Choosing moments to bound the energy of two tetrahedra that share a corner in the attractive Hubbard model

The seven sites have one orbital each, and the 12 bonds are 1–2–3–4, 5–6–7, 1–3, 1–4, 1–5, 1–6, 1–7, 2–4 and 5–7. The Hamiltonian is H = −t Σ hᵢⱼ + U Σ nᵢ↑nᵢ↓, where hᵢⱼ = Σσ (c†ᵢσ cⱼσ + h.c.) hops along a bond. Here t = 1 and U = −2, so energies are in units of t.

E₀ is the lowest energy of this finite lattice model with six electrons. Which of 10 families of constraints raise a lower bound on it most cheaply?

Bounds are rounded outwards (lower ones down, upper ones up). Unless stated otherwise, gaps and percentages come from the printed numbers.

The one-electron levels are −3.646, −2, 1 (four times) and 1.646, so six free electrons leave an open shell, with two in the four orbitals at 1, at a total of −9.29. With the interaction, the best determinant found gives E₀ ≤ −12.72749, and a Lanczos vector of spin 0 over 1225 determinants gives E₀ ≤ −13.15596. Their difference, 0.42847, serves as the correlation energy.

A ground state makes the matrix ⟨A†B⟩ positive semidefinite for A, B in any list of operators, and has ⟨A†(Σnᵢ − 6)⟩ = 0, so the least ⟨H⟩ under these conditions is a lower bound. The first list has 1, cᵢσ, nᵢ, nᵢ↑nᵢ↓, cᵢ↑cᵢ↓, the spins Sᵢ and their adjoints. Averaging over spin rotations and the 72 permutations of the sites that preserve H leaves 23 unknown moments, and the bound is −15.29151, which up to rounding is the free value plus U for three pairs. No state has the optimal moments found. They make site 1 empty, single and double with probabilities p₀ = 0.689, p₁ = 0.000 and p₂ = 0.311, for which Cauchy–Schwarz limits √(⟨h₁₂⟩² + ⟨h₁₃⟩² + ⟨h₁₄⟩² + ⟨h₁₅⟩² + ⟨h₁₆⟩² + ⟨h₁₇⟩²) to √(8p₁)(√p₀ + √p₂) = 0.00, yet they have √(0.756² + 0.756² + 0.756² + 0.756² + 0.756² + 0.756²) = 1.85.

At site 2 the equations of motion are
  [c₂↑, H] = −c₁↑ − c₃↑ − c₄↑ − 2n₂↓c₂↑,
  [n₂↓c₂↑, H] = −2n₂↓c₂↑ − (n₂↓c₁↑ − S⁻₂c₁↓ + c†₁↓c₂↑c₂↓) − (n₂↓c₃↑ − S⁻₂c₃↓ + c†₃↓c₂↑c₂↓) − (n₂↓c₄↑ − S⁻₂c₄↓ + c†₄↓c₂↑c₂↓).
They suggest some of these 10 candidates, each taken together with adjoints, spin-rotated images and i ↔ j:
- Hubbard operators: nᵢ↓cᵢ↑ on the 7 sites
- hops: Σσ c†ᵢσ cⱼσ on the 12 bonds
- triplet pairs: cᵢ↑cⱼ↑ on the 12 bonds
- charge-dressed electrons: nᵢcⱼ↑ on the 12 bonds
- pair-dressed holes: c†ⱼ↓cᵢ↑cᵢ↓ on the 12 bonds
- electron triples: cᵢ↑cᵢ↓cⱼ↑ on the 12 bonds
- exchange operators: Sᵢ·Sⱼ on the 12 bonds
- distant pair dressings: c†ₖ↓cᵢ↑cᵢ↓ on the 9 pairs i, k two bonds apart
- two-site density matrices: ρ ⪰ 0 on the 12 bonds
- four-site density matrices: ρ ⪰ 0 on the 20 connected sets of four

Each round tries every candidate left. The table gives the share of the remaining gap that it closes, and in brackets the moments that it adds. Of those that close at least 2% and a third of the round's largest share, the best per added moment is kept. A row ends when its family is kept. We stop after five rounds. Figures for sets whose bounds aren't printed use unrounded values.

candidate | round 1 | round 2 | round 3 | round 4 | round 5
Hubbard operators | 73% (7)
hops | 38% (24) | 0% (21) | 6% (21) | 0.4% (14) | 0.1% (10)
triplet pairs | 0% (4) | 0% (4) | 0% (4) | 0% (4) | 0% (4)
charge-dressed electrons | 16% (28) | 77% (26) | 64% (26)
pair-dressed holes | 0% (26) | 32% (30) | 18% (30) | 65% (32)
electron triples | 0% (30) | 0% (26) | 0% (26) | 0% (18) | 3% (3)
exchange operators | 0% (14) | 0% (14) | 0% (14) | 0% (14) | 0% (14)
distant pair dressings | 0% (9) | 1% (11) | 0% (11) | <0.1% (21) | 23% (22)
two-site density matrices | 43% (5) | 57% (0)
four-site density matrices | 95% (609) | 92% (602) | 81% (602) | 86% (577) | 95% (547)

round | added | moments | largest block | seconds for the kept set | E₀ ≥ | gap/correlation energy
1 | Hubbard operators | 30 | 6 | 0.04 | −13.73788 | 136%
2 | two-site density matrices | 30 | 6 | 0.05 | −13.40369 | 58%
3 | charge-dressed electrons | 56 | 12 | 0.06 | −13.24427 | 21%
4 | pair-dressed holes | 88 | 19 | 0.2 | −13.18699 | 7.2%
5 | four-site density matrices | 635 | 20 | 2.0 | −13.15764 | 0.39%

The pair-dressed holes work together with the Hubbard operators: they raise the bound by under 0.001 in round 1, but by 0.186 in round 2. Once the Hubbard operators are in, the gain from hops falls from 0.818 to under 0.001. Leaving one family out of the final set multiplies its gap by 5.7 (Hubbard operators), 1.00 (two-site density matrices), 8.9 (charge-dressed electrons), 7.6 (pair-dressed holes) and 18 (four-site density matrices).

Here are some uncertified moments of the optima found, beside the symmetry-averaged trial state's. Some spin correlations are left out.

moment | round 1 | round 2 | round 5 | trial state
⟨n₁⟩ | 0.607 | 0.677 | 0.606 | 0.605
⟨n₂⟩ | 0.899 | 0.887 | 0.899 | 0.899
⟨n₁↑n₁↓⟩ | 0.131 | 0.179 | 0.123 | 0.121
⟨n₂↑n₂↓⟩ | 0.358 | 0.331 | 0.323 | 0.323
⟨h₁₂⟩ | 0.725 | 0.705 | 0.721 | 0.721
⟨h₂₃⟩ | 0.804 | 0.807 | 0.785 | 0.785
⟨S₁·S₂⟩ | – | – | −0.045 | −0.045
⟨S₂·S₃⟩ | – | – | −0.067 | −0.067

The mean occupations per one-electron orbital, each rounded on its own, are:

level | round 1 | round 2 | round 5 | trial state
−3.646 | 1.992 | 1.993 | 1.981 | 1.980
−2.000 | 1.982 | 1.962 | 1.953 | 1.955
1.000 | 0.497 | 0.484 | 0.506 | 0.506
1.646 | 0.038 | 0.111 | 0.040 | 0.039

With the multipliers checked in interval arithmetic, the families kept give −13.15764 ≤ E₀ ≤ −13.15596. For other values of U, here is the bracket with the first list and Hubbard operators, and the share of it that one more family closes.

U | −8 | 1 | 2 | 4 | 8 | 16
E₀ ≤ | −27.453 | −8.252 | −7.395 | −6.157 | −4.846 | −3.864
E₀ ≥ | −28.477 | −8.777 | −8.302 | −7.468 | −6.228 | −4.904
hops | 0% | 12% | 12% | 12% | 11% | 9%
triplet pairs | 0% | 0% | 0% | 0% | 0% | 0%
charge-dressed electrons | 82% | 28% | 26% | 24% | 18% | 11%
pair-dressed holes | 23% | 7% | 5% | 2% | 2% | 2%
electron triples | 0% | 0% | 0% | 0% | 0% | 0%
exchange operators | 0% | 0% | 0% | 0% | 0% | 0%
distant pair dressings | 2% | 0.1% | 0.1% | 0.2% | 0.3% | 0.3%
two-site density matrices | 51% | 40% | 41% | 42% | 44% | 46%
four-site density matrices | 88% | 94% | 92% | 90% | 89% | 90%